Bounds on ground-state correlations in the t–J model on the chain at n = 2/3

Spin-½ electrons move on an infinite one-dimensional lattice, and the operators c are projected so that no site is doubly occupied. The bonds are j–(j+1). Each site has two bonds.

  H = Σ_bonds [−t T_ij + J(S_i·S_j − (1/4) n_i n_j)],

with T_ij = Σ_σ (c†_iσ c_jσ + h.c.), n_i = n_i↑ + n_i↓ and S_i the spin at i. Here t = 1 and J = 0.2. There are n = 2/3 electrons per site, and e is the ground-state energy per site. What can be proved about ⟨n_0 n_1⟩ and ⟨S_0·S_1⟩ and about other local means, in any ground state averaged over the translations and point symmetries of H?

Bounds and proved ranges are rounded outwards (lower ends down, upper ends up). Percentages and ratios come from the printed numbers.

Averaging also over spin rotations changes none of the means bounded here. The state's expectation values (moments) have the given density, and obey four more kinds of constraint. Minimizing and maximizing a mean over all symmetric moments that do so is a semidefinite program, whose dual certifies the range.

Positivity: ⟨O†O⟩ ≥ 0 for every O on one bond, and for all linear combinations of the following. Operators are taken from windows: those of radius 0 to 9, counted in bonds, around the sites 0 1 2 3 4 5 hold 6, 8, 10, 12, …, 22 and 24 sites. The largest supplies c_i. That of radius 6 supplies S_i; n_i; c†_i c_j; c_i c_j; ñ_i c_j; S_i c_j; S_i S_j. Here a pair i, j is a bond; ñ_i = n_i − 2/3. Adjoints and all spin components are included. Positivity is also imposed for all O on the sites 0 1 2 3 4. These involve 750 moments and give e ≥ −0.61084.

Energy: a ground state lies below every trial state. Uncorrelated sites, filled at random, have energy −1/45. A Fermi sea with one fixed spin direction on each site (a net spin of 0.33 per site) gives e ≤ −0.55132. Matrix-product states of bond dimension 16, 40 and 100 give e ≤ −0.60183, −0.60290 and −0.60309. So the moments' energy is held below −0.60309.

Stationarity: ⟨[H, O]⟩ = 0 for every number-conserving O. A search among O of low degree gave four independent equations with no new moments, raising the bound to −0.61074.

Stability: the state is a ground state of H − μN for some chemical potential μ, so ⟨O†[H − μN, O]⟩ ≥ 0. This is imposed for linear combinations of one-site operators from the window of radius 6. Since μ is unknown, they have to conserve N. For Hermitian O it is the sum rule ⟨[O, [H, O]]⟩ ≥ 0:
  O = n_0 gives 2⟨T_01⟩ ≥ 0;
  O = Sᶻ_0 gives 0.5⟨T_01⟩ − (4/15)⟨S_0·S_1⟩ ≥ 0.

The table has the proved ranges as constraints are added, and then as some are weakened again.
constraints | ⟨n_0 n_1⟩ | ⟨S_0·S_1⟩ | seconds
single bonds and energy | 0.3333 to 0.4057 | −0.3043 to 0.0913 | <0.1
positivity and energy | 0.3532 to 0.3854 | −0.1981 to −0.1414 | 6
+ stationarity | 0.3623 to 0.3788 | −0.1880 to −0.1433 | 5
+ stability | 0.3623 to 0.3788 | −0.1880 to −0.1433 | 4
all four, with the mean-field ceiling −0.55132 | 0.3530 to 0.4140 | −0.2024 to 0.0935 | 4
no energy ceiling | 0.3333 to 0.6667 | −0.2997 to 0.1563 | 3
no energy ceiling and no stability | 0.3333 to 0.6667 | −0.2997 to 0.1667 | 3
For ⟨n_0 n_1⟩, stationarity narrows the range by 49%. With no ceiling it is 20 times as wide. For ⟨S_0·S_1⟩, stationarity narrows the range by 21%. With no ceiling it is 10 times as wide.

With all constraints, the proved ranges are these, beside uncertified values.
mean | bonds apart | proved range | best trial state | mean field
⟨T_01⟩ | 1 | 0.5466 to 0.5561 | 0.5506 | 0.5513
⟨T_02⟩ | 2 | 0.138 to 0.275 | 0.207 | −0.276
⟨T_03⟩ | 3 | −0.122 to 0.091 | −0.007 | 0.000
⟨T_04⟩ | 4 | −0.283 to 0.068 | −0.108 | 0.138
⟨S_0·S_1⟩ | 1 | −0.1880 to −0.1433 | −0.1699 | 0.0921
⟨S_0·S_2⟩ | 2 | −0.122 to −0.046 | −0.079 | 0.106
⟨S_0·S_3⟩ | 3 | −0.046 to 0.084 | 0.040 | 0.111
⟨S_0·S_4⟩ | 4 | −0.192 to 0.095 | −0.018 | 0.110
⟨n_0 n_1⟩ | 1 | 0.3623 to 0.3788 | 0.3705 | 0.3685
⟨n_0 n_2⟩ | 2 | 0.413 to 0.437 | 0.425 | 0.425
⟨n_0 n_3⟩ | 3 | 0.429 to 0.457 | 0.443 | 0.444
⟨n_0 n_4⟩ | 4 | 0.402 to 0.478 | 0.440 | 0.440

The sign of the spin correlation is antiferromagnetic for ⟨S_0·S_1⟩ and ⟨S_0·S_2⟩, and left open for ⟨S_0·S_3⟩ and ⟨S_0·S_4⟩. The ranges exclude the mean-field value of ⟨T_02⟩, ⟨T_04⟩, ⟨S_0·S_1⟩, ⟨S_0·S_2⟩, ⟨S_0·S_3⟩ and ⟨S_0·S_4⟩. The energy itself is known to 1.3% of the 0.58087 gained over the uncorrelated sites: −0.61074 ≤ e ≤ −0.60309.